A donor in a parabolic well and a perpendicular magnetic field

The confinement has ω_z = 2, and B = 0.5 lies along z. In effective atomic units and without spin, H = ½(p + A)² + 2z² − 1/r, with A = (−0.25y, 0.25x, 0). Enclose E, the lowest level with L_z = m = −2 and odd parity under z → −z, in the 3D continuum.

Bounds, including intermediate ones, are rounded outwards (lower ones down, upper ones up). Gaps and percentages come from the printed numbers.

In this sector H = H₀ − 1/r with H₀ = ½p² + 0.03125ρ² + 2z² − 0.5, where ρ² = x² + y². Its transverse frequency is 0.25. Its spectrum in the sector starts at E₀ = 3·0.25 + 1.5·2 − 0.5 = 3.25.

Dropping the harmonic terms leaves the Coulomb level n = 4, so E ≥ −1/32 − 0.5. By the diamagnetic inequality in the half-space z > 0, 0.125(p + A)² − 1/r ≥ −0.125/0.25. The rest of H is at least 2.7855, so E ≥ 2.2855. The tangent 0.03125ρ² ≥ 0.4841 − 1.875/ρ² turns |m| = 2 into 0.5 and n into 2.5, so dropping the well in z, E ≥ −0.0959. Giving 0.06p² to the attraction puts its level n = 4 at −0.03125/0.12. Then H₀ − 0.06p² starts at 3.75·√0.88 − 0.5 ≥ 3.0178. Together, E ≥ 2.7573. From above, the trial function r³ e^(−λr) with nℓ = 4f has ⟨H⟩ = 0.5λ² − 0.25λ − 0.5 + (495/32)/λ², and λ = 2.4 gives E ≤ 4.4656.

To prove E ≥ ε, show that H − ε has no negative eigenvalue. For a share t of the kinetic energy, write H − ε = [t(p² + λ²)/2 − 1/r] + W. The bracket is diagonal in the Sturmians, which are Coulomb functions with the common exponent λ and ⟨1/r⟩ = 1. Its entries are tλn − 1, with n = radial nodes + ℓ + 1, so only the first few are negative. If W ≥ 0, then W ≥ WP(PWP)⁻¹PW for any projector P (Aronszajn), and with P on a few Sturmians that leaves a finite matrix. For one function φ, with w = ⟨s, Wφ⟩ on each Sturmian s, the determinant changes sign, so that one negative eigenvalue is lifted, if ⟨φ, Wφ⟩ + Σw²/(tλn − 1) < 0. Sturmians left out of a table have w = 0.

Take t = 0.087, λ = 2.5 and ε = 2.81. Then H₀ − 0.0435p² starts at 3.75·√0.913 − 0.5 ≥ 3.0831. That is at least ε + tλ²/2 = 3.081875, so W ≥ 0. For the single Sturmian φ with nℓ = 4f,
  Wφ = [9.13/r − 6.435 + 0.03125ρ² + 2z²]φ.
The table has each operator's element between s and φ at λ = 1. By scaling, w is their sum with the weights −6.435/2.5 = −2.574, 0.03125/2.5³ = 0.002 and 2/2.5³ = 0.128, plus 9.13 for s = φ.
s (nℓ) | overlap | ρ² | z² | w | tλn − 1 | w²/(tλn − 1)
4f | 4 | 60 | 30 | 2.794 | −0.13 | −60.05
5f | −√2 | −45√2 | −45√2/2 | −0.5600 | 0.0875 | 3.584
6f | 0 | 30 | 15 | 1.980 | 0.305 | 12.85
6h | 0 | −12√5 | 12√5 | 3.381 | 0.305 | 37.48
7f | 0 | −√30 | −√30/2 | −0.3615 | 0.5225 | 0.2501
7h | 0 | 2√15 | −2√15 | −0.9760 | 0.5225 | 1.823
The last column and ⟨φ, Wφ⟩ = 2.794 add up to −1.3 < 0. That lifts the bracket's only negative entry, so E ≥ 2.81.

Now P takes all Sturmians with n ≤ N. The upper bound is Rayleigh–Ritz's in the same shells, with its own λ, and both are checked in interval arithmetic.
N | functions | λ | t | lower | upper | gap/binding | seconds, given λ
4 | 1 | 2.7 | 0.077 | 2.82 | 4.5 | 5.0 | 0.01
5 | 2 | 2.2 | 0.095 | 2.83 | 4.3 | 4.4 | 0.009
6 | 4 | 2.9 | 0.063 | 2.865 | 3.53 | 2.0 | 0.009
8 | 9 | 2.9 | 0.06 | 2.883 | 3.19 | 0.92 | 0.01
10 | 16 | 2.5 | 0.0693 | 2.901 | 3.04 | 0.42 | 0.01
13 | 30 | 3 | 0.0528 | 2.9120 | 2.966 | 0.16 | 0.02
17 | 56 | 4 | 0.03376 | 2.9160 | 2.9245 | 0.026 | 0.03
23 | 110 | 4 | 0.03366 | 2.917017 | 2.91736 | 0.0010 | 0.07
31 | 210 | 5 | 0.02314 | 2.917060 | 2.9170751 | 4.5e-5 | 0.3
43 | 420 | 5 | 0.023 | 2.917072925 | 2.917072980 | 1.7e-7 | 0.2
The binding energy obeys 0.332927020 ≤ E₀ − E ≤ 0.332927075, and relative gaps use its lower end. The earlier lower bounds fall short of the best upper one by 1040% (free atom), 190% (diamagnetic inequality), 905% (tangent), 48% (shared kinetic energy) and 32% (one-function projection). For a host like GaN (mass 0.22, permittivity 9.5) the energy unit is 66.3 meV, so this level lies about 22.1 meV below E₀ at 63.0 T.

Keeping only the lowest angular momenta, at N = 31 and the same λ, with t searched afresh:
max ℓ | its weight in ψ at N = 43 (uncertified) | lower | upper
3 | 0.4457 | 2.74 | 4.3
5 | 0.3161 | 2.847 | 3.46
7 | 0.1495 | 2.884 | 3.16
9 | 0.0586 | 2.901 | 3.03
11 | 0.0205 | 2.9103 | 2.965

The best Ritz function's moments (uncertified), with the first trial's in brackets, are ⟨1/r⟩ ≈ 0.351 (0.600), ⟨ρ²⟩ ≈ 9.79 (2.60) and ⟨z²⟩ ≈ 0.745 (1.30).

Varying B:
B | E₀ | binding at least | at most
0.175 | 3.0875 | 0.21545 | 0.21555
0.35 | 3.175 | 0.28694 | 0.28695
0.5 | 3.25 | 0.33292 | 0.33293
0.7 | 3.35 | 0.38262 | 0.38263

The sector's lowest level of H + gρ² is concave in g, and its slope is the mean ⟨ρ²⟩. So the chords between lower bounds at ±g and E ≤ 2.917072980 enclose that mean.
g | lower at g | lower at −g | mean ≥ | ≤
0.009 | 3.000296057 | 2.822653998 | 9.2 | 10.5
0.0009 | 2.925825892 | 2.908210547 | 9.72 | 9.85
0.00009 | 2.917953073 | 2.916191683 | 9.778 | 9.793
The magnetic moment is −dE/dB = 1 − 0.125⟨ρ²⟩, so it lies between −0.2242 and −0.2222.